The best order of 4 unequal inverse-square repellers on a ring

4 classical particles move on a circle of radius 1: 2 of kind A (charge q = 2), 1 of kind B (charge q = 4) and 1 of kind C (charge q = 9). A pair at chord distance r adds qq′/r². Find the order in the ground state, and enclose its energy E₀.

Bounds, including the cost of other orders, are rounded outwards (lower ones down, upper ones up) after allowing for numerical error, which can move even a round value, and the closest rival's energy is rounded down and its slack up. Percentages come from the printed bounds.

Clusters first. Each pair is best off diametrically opposite, which gives AA 1 × 1, AB 2 × 2, AC 2 × 4.5, BC 1 × 9. So E₀ ≥ 23. The sum of a triple's three such pair energies has the minimum (certified as below) AAB 6.562 (×1), AAC 12.541 (×1), ABC 19.569 (×2). Each pair lies in 2 triples, and dividing the total by 2 gives E₀ ≥ 29.12.

In a fixed cyclic order a pair's angle θ stays between 0 and 2π, and with r = 2 sin(θ/2) its energy has a second derivative of at least (1/8)qq′. Under shifts δ with Σqδ = 0, the pairs' Taylor terms ½ × (1/8)qq′(δ − δ′)² add up to (17/16)Σqδ², as Σq = 17. So trial angles with net torques G (per radian) bound their whole order by E ≥ E_trial − Σ (4/17)G²/q. Take ABAC at 0, 80, 160, 260 degrees. For each later particle, a row gives the distance, the pair energy and the torque on that particle, each calculated from the angles.
A₁ | 1.286, 4.841, 5.769 | 1.97, 1.031, 0.182 | 1.532, 7.668, −6.435
B₂ | 1.286, 4.841, 5.769 | 2, 9, 0
A₃ | 1.532, 7.668, 6.435
particle | G | slack
A₁ | 0.484 | 0.028
B₂ | 0 | 0
A₃ | −0.484 | 0.028
C₄ | 0 | 0
The rows' pair energies sum to 13.54 + 13.841 + 7.668. The minimum for ABAC is therefore in [34.993, 35.049].

trial for ABAC | lower | upper | gap/E₀
equal spacing | 30.1 | 36.1 | 17%
equilibrium rounded to 5° | 34.993 | 35.049 | 0.16%
equilibrium rounded to 1° | 35.03973 | 35.03998 | 0.00071%
equilibrium rounded to 0.1° | 35.03978 | 35.03996 | 0.00051%
Measured from the final upper bound, the cluster bounds leave 34% and 17%.

The closest rival, AABC, taken at 0, 64, 141, 260, has the torques −0.061, −0.144, 0.144, 0.061, so it can't go below its energy less its slack, 35.352 − 0.005 = 35.347. Certifying all 2 orders (up to rotation and reflection) at their equilibria, in interval arithmetic, took under 0.01 s.
rank | order | spacings, each to the nearest degree | E, at least
1 | ABAC | 79, 79, 101, 101 | 35.03993
2 | AABC | 64, 77, 119, 100 | 35.352
The first equilibrium's energy is at most 35.03994. So 35.03993 ≤ E₀ ≤ 35.03994, and the ground state is ABAC. Any inequivalent order costs at least 0.31 more, about 0.88% of E₀.